Bazley against Temple for masses 3/2, 1 and 200 and charges −1/2, −1 and 3

In the 3D continuum (ħ = 1), three particles with masses 3/2, 1 and 200 and charges −1/2, −1 and 3 have
H = p₁²/3 + p₂²/2 + p₃²/400 + 1/(2r₁₂) − 3/(2r₁₃) − 3/r₂₃.
E is the bottom of the spectrum at zero total momentum.

Final and intermediate bounds are rounded outwards (lower ones down, upper ones up), with the masses around a fixed centre rounded up. Gaps come from the printed bounds.

1. Bazley's projection. Dropping p₃²/400 leaves the masses 3/2 and 1 around a fixed centre. Without 1/(2r₁₂) the ground state is exp(−9r₁₃/4 − 3r₂₃), at −27/16 − 9/2 = −99/16, and the next level is 81/64 higher. That alone gives E ≥ −6.1875. The bare ground state has ⟨r₁₂⟩ = 3/(9/2) + 3/6 − (3·(9/4)² + 7·(9/4)·3 + 3·3²)/(2·(21/4)³) ≤ 0.8577, so by Cauchy–Schwarz 1/(2r₁₂) is at least (1/2)/0.8577 times its projector. That lifts this one state and leaves the next level where it is.
E ≥ −99/16 + min((1/2)/0.8577, 81/64) ≥ −5.6046. It also shows that H's second level is at least −4.9219.

2. Unscreened exponents. For ψ = exp(−2.23r₁₃ − 2.99r₂₃),
Hψ/ψ = −7394959/1200000 − 131/(60000r₁₃) + 0.00495/r₂₃ + 1/(2r₁₂) − 0.0333385·cos θ, with θ the angle at 3.
1/r₁₃ has mean and standard deviation 2.23, and 1/r₂₃ has 2.99; cos θ has mean 0 and variance 1/3. These are independent. Particle 2's cloud has the potential 1/r − (2.99 + 1/r)e^(−5.98r), and ⟨1/r₁₂²⟩ = ∫k dk/((1 + k²/19.8916)(1 + k²/35.7604))².
⟨1/r₁₂⟩ = 2.23·2.99·(2.23² + 3·2.23·2.99 + 2.99²)/5.22³ ≈ 1.589902
⟨1/r₁₂²⟩ = 2·6.6677²·13.913/3.9672² − 8·6.6677⁴·ln(2.99/2.23)/3.9672³ ≈ 4.332405, so Var(1/r₁₂) ≈ 1.8046
⟨1/(r₁₂r₁₃)⟩ = 2.23²·2.99·8.21/5.22² ≈ 4.480052, so their covariance is about 0.93457
⟨1/(r₁₂r₂₃)⟩ = 2.99²·2.23·7.45/5.22² ≈ 5.450828, so their covariance is about 0.69702
⟨cos θ/r₁₂⟩ = 6.6677²/5.22³ ≈ 0.31257
H's mean is −7394959/1200000 − (131/60000)·2.23 + 0.00495·2.99 + (1/2)·1.589902, between −5.3576 and −5.3575, so E ≤ −5.3575. Its variance, about ((131/60000)·2.23)² + (0.00495·2.99)² + 0.0333385²/3 + (1/4)·1.8046 − (131/60000)·0.93457 + 0.00495·0.69702 − 0.0333385·0.31257, is at most 0.4428.
Temple's inequality, mean − variance/(second level − mean), gives E ≥ −5.3576 − 0.4428/(5.3575 − 4.9219) ≥ −6.3742.

3. Screened exponents. For ψ = exp(−1.9r₁₃ − 2.9r₂₃),
Hψ/ψ = −326303/60000 − 1343/(6000r₁₃) − 0.0855/r₂₃ + 1/(2r₁₂) − 0.02755·cos θ.
1/r₁₃ has mean and standard deviation 1.9, and 1/r₂₃ has 2.9.
⟨1/r₁₂⟩ = 1.9·2.9·(1.9² + 3·1.9·2.9 + 2.9²)/4.8³ ≈ 1.4224401
⟨1/r₁₂²⟩ = 2·5.51²·12.02/4.8² − 8·5.51⁴·ln(2.9/1.9)/4.8³ ≈ 3.4832059, so Var(1/r₁₂) ≈ 1.4599
⟨1/(r₁₂r₁₃)⟩ = 1.9²·2.9·7.7/4.8² ≈ 3.4987543, so their covariance is about 0.79612
⟨1/(r₁₂r₂₃)⟩ = 2.9²·1.9·6.7/4.8² ≈ 4.6466710, so their covariance is about 0.52159
⟨cos θ/r₁₂⟩ = 5.51²/4.8³ ≈ 0.27452
H's mean is −326303/60000 − (1343/6000)·1.9 − 0.0855·2.9 + (1/2)·1.4224401, between −5.4004 and −5.4003, so E ≤ −5.4003. Its variance, about ((1343/6000)·1.9)² + (0.0855·2.9)² + 0.02755²/3 + (1/4)·1.4599 − (1343/6000)·0.79612 − 0.0855·0.52159 − 0.02755·0.27452, is at most 0.3773.
Temple's inequality gives E ≥ −5.4004 − 0.3773/(5.4003 − 4.9219) ≥ −6.1891.

4. Retuned exponents, aimed at Temple's bound. For ψ = exp(−2r₁₃ − 2.95r₂₃),
Hψ/ψ = −2743843/480000 − 47/(300r₁₃) − 0.03525/r₂₃ + 1/(2r₁₂) − 0.0295·cos θ.
1/r₁₃ has mean and standard deviation 2, and 1/r₂₃ has 2.95.
⟨1/r₁₂⟩ = 2·2.95·(2² + 3·2·2.95 + 2.95²)/4.95³ ≈ 1.478924
⟨1/r₁₂²⟩ = 2·5.9²·12.7025/4.7025² − 8·5.9⁴·ln(2.95/2)/4.7025³ ≈ 3.760400, so Var(1/r₁₂) ≈ 1.5732
⟨1/(r₁₂r₁₃)⟩ = 2²·2.95·7.9/4.95² ≈ 3.804510, so their covariance is about 0.84666
⟨1/(r₁₂r₂₃)⟩ = 2.95²·2·6.95/4.95² ≈ 4.936833, so their covariance is about 0.57401
⟨cos θ/r₁₂⟩ = 5.9²/4.95³ ≈ 0.28700
H's mean is −2743843/480000 − (47/300)·2 − 0.03525·2.95 + (1/2)·1.478924, between −5.3942 and −5.3941, so E ≤ −5.3941. Its variance, about ((47/300)·2)² + (0.03525·2.95)² + 0.0295²/3 + (1/4)·1.5732 − (47/300)·0.84666 − 0.03525·0.57401 − 0.0295·0.28700, is at most 0.3413.
Temple's inequality gives E ≥ −5.3942 − 0.3413/(5.3941 − 4.9219) ≥ −6.1170.

Result: −5.6046 ≤ E ≤ −5.4003. Relative to the trial state's total binding, 5.4003, the gaps are 14.6% (no repulsion), 3.8% (Bazley), 18.0% (Temple, unscreened exponents), 14.6% (Temple, screened exponents) and 13.3% (Temple, retuned exponents). A large basis gives −5.4155 (uncertified), 0.1891 above the lower bound and 0.0152 below the upper. By Eckart's inequality, the ground state's weight in exp(−1.9r₁₃ − 2.9r₂₃) is at least (5.4003 − 4.9219)/(5.6046 − 4.9219) ≥ 0.70.

Second case. Three particles with masses 3/2, 1 and 200 and charges −3/4, −1 and 3 have
H = p₁²/3 + p₂²/2 + p₃²/400 + 3/(4r₁₂) − 9/(4r₁₃) − 3/r₂₃.

1. Bazley's projection. Since p₃² = (p₁ + p₂)² = p₁²/10 − p₂²/9 + (10/9)(0.9p₁ + p₂)², the kinetic energy is at least that of masses 1.50 and 1.01 around a fixed centre. Without 3/(4r₁₂) the ground state is exp(−27r₁₃/8 − 3.03r₂₃), at −243/64 − 4.545 = −8.341875, and the next level is 729/256 higher. That alone gives E ≥ −8.342. The bare ground state has ⟨r₁₂⟩ = 3/(27/4) + 3/6.06 − (3·(27/8)² + 7·(27/8)·3.03 + 3·3.03²)/(2·6.405³) ≤ 0.6859, so by Cauchy–Schwarz 3/(4r₁₂) is at least (3/4)/0.6859 times its projector.
E ≥ −8.341875 + min((3/4)/0.6859, 729/256) ≥ −7.249. It also shows that H's second level is at least −5.495.

2. Unscreened exponents. For ψ = exp(−3.35r₁₃ − 2.99r₂₃),
Hψ/ψ = −49567739/6000000 + 1/(12000r₁₃) + 0.00495/r₂₃ + 3/(4r₁₂) − 0.0500825·cos θ, with θ the angle at 3.
1/r₁₃ has mean and standard deviation 3.35, and 1/r₂₃ has 2.99; cos θ has mean 0 and variance 1/3. These are independent. Particle 2's cloud has the potential 1/r − (2.99 + 1/r)e^(−5.98r), and ⟨1/r₁₂²⟩ = ∫k dk/((1 + k²/44.89)(1 + k²/35.7604))².
⟨1/r₁₂⟩ = 3.35·2.99·(3.35² + 3·3.35·2.99 + 2.99²)/6.34³ ≈ 1.97359
⟨1/r₁₂²⟩ = 2·10.0165²·20.1626/2.2824² − 8·10.0165⁴·ln(3.35/2.99)/2.2824³ ≈ 6.65184, so Var(1/r₁₂) ≈ 2.7568
⟨1/(r₁₂r₁₃)⟩ = 3.35²·2.99·9.33/6.34² ≈ 7.78868, so their covariance is about 1.1772
⟨1/(r₁₂r₂₃)⟩ = 2.99²·3.35·9.69/6.34² ≈ 7.21992, so their covariance is about 1.3189
⟨cos θ/r₁₂⟩ = 10.0165²/6.34³ ≈ 0.39370
H's mean is −49567739/6000000 + (1/12000)·3.35 + 0.00495·2.99 + (3/4)·1.97359, between −6.767 and −6.766, so E ≤ −6.766. Its variance, about ((1/12000)·3.35)² + (0.00495·2.99)² + 0.0500825²/3 + (9/16)·2.7568 + 0.000125·1.1772 + 0.007425·1.3189 − 0.07512375·0.39370, is at most 1.533.
Temple's inequality, mean − variance/(second level − mean), gives E ≥ −6.767 − 1.533/(6.766 − 5.495) ≥ −7.974.

3. Screened exponents. For ψ = exp(−3r₁₃ − 2.7r₂₃),
Hψ/ψ = −6.685725 − 0.235/r₁₃ − 0.2865/r₂₃ + 3/(4r₁₂) − 0.0405·cos θ.
1/r₁₃ has mean and standard deviation 3, and 1/r₂₃ has 2.7.
⟨1/r₁₂⟩ = 3·2.7·(3² + 3·3·2.7 + 2.7²)/5.7³ ≈ 1.775332
⟨1/r₁₂²⟩ = 2·8.1²·16.29/1.71² − 8·8.1⁴·ln(3/2.7)/1.71³ ≈ 5.382057, so Var(1/r₁₂) ≈ 2.2303
⟨1/(r₁₂r₁₃)⟩ = 3²·2.7·8.4/5.7² ≈ 6.282548, so their covariance is about 0.95655
⟨1/(r₁₂r₂₃)⟩ = 2.7²·3·8.7/5.7² ≈ 5.856233, so their covariance is about 1.0628
⟨cos θ/r₁₂⟩ = 8.1²/5.7³ ≈ 0.35428
H's mean is −6.685725 − 0.235·3 − 0.2865·2.7 + (3/4)·1.775332, between −6.833 and −6.832, so E ≤ −6.832. Its variance, about (0.235·3)² + (0.2865·2.7)² + 0.0405²/3 + (9/16)·2.2303 − 0.3525·0.95655 − 0.42975·1.0628 − 0.06075·0.35428, is at most 1.536.
Temple's inequality gives E ≥ −6.833 − 1.536/(6.832 − 5.495) ≥ −7.982.

4. Retuned exponents, aimed at Temple's bound. For ψ = exp(−3.2r₁₃ − 2.85r₂₃),
Hψ/ψ = −721967/96000 − 151/(1500r₁₃) − 0.13575/r₂₃ + 3/(4r₁₂) − 0.0456·cos θ.
1/r₁₃ has mean and standard deviation 3.2, and 1/r₂₃ has 2.85.
⟨1/r₁₂⟩ = 3.2·2.85·(3.2² + 3·3.2·2.85 + 2.85²)/6.05³ ≈ 1.883036
⟨1/r₁₂²⟩ = 2·9.12²·18.3625/2.1175² − 8·9.12⁴·ln(3.2/2.85)/2.1175³ ≈ 6.055594, so Var(1/r₁₂) ≈ 2.5098
⟨1/(r₁₂r₁₃)⟩ = 3.2²·2.85·8.9/6.05² ≈ 7.096171, so their covariance is about 1.0705
⟨1/(r₁₂r₂₃)⟩ = 2.85²·3.2·9.25/6.05² ≈ 6.568568, so their covariance is about 1.2019
⟨cos θ/r₁₂⟩ = 9.12²/6.05³ ≈ 0.37560
H's mean is −721967/96000 − (151/1500)·3.2 − 0.13575·2.85 + (3/4)·1.883036, between −6.818 and −6.817, so E ≤ −6.817. Its variance, about ((151/1500)·3.2)² + (0.13575·2.85)² + 0.0456²/3 + (9/16)·2.5098 − 0.151·1.0705 − 0.203625·1.2019 − 0.0684·0.37560, is at most 1.234.
Temple's inequality gives E ≥ −6.818 − 1.234/(6.817 − 5.495) ≥ −7.752.

Result: −7.249 ≤ E ≤ −6.832. Relative to the trial state's total binding, 6.832, the gaps are 22.1% (no repulsion), 6.1% (Bazley), 16.7% (Temple, unscreened exponents), 16.8% (Temple, screened exponents) and 13.5% (Temple, retuned exponents). A large basis gives −6.871 (uncertified). By Eckart's inequality, the ground state's weight in exp(−3r₁₃ − 2.7r₂₃) is at least (6.832 − 5.495)/(7.249 − 5.495) ≥ 0.76.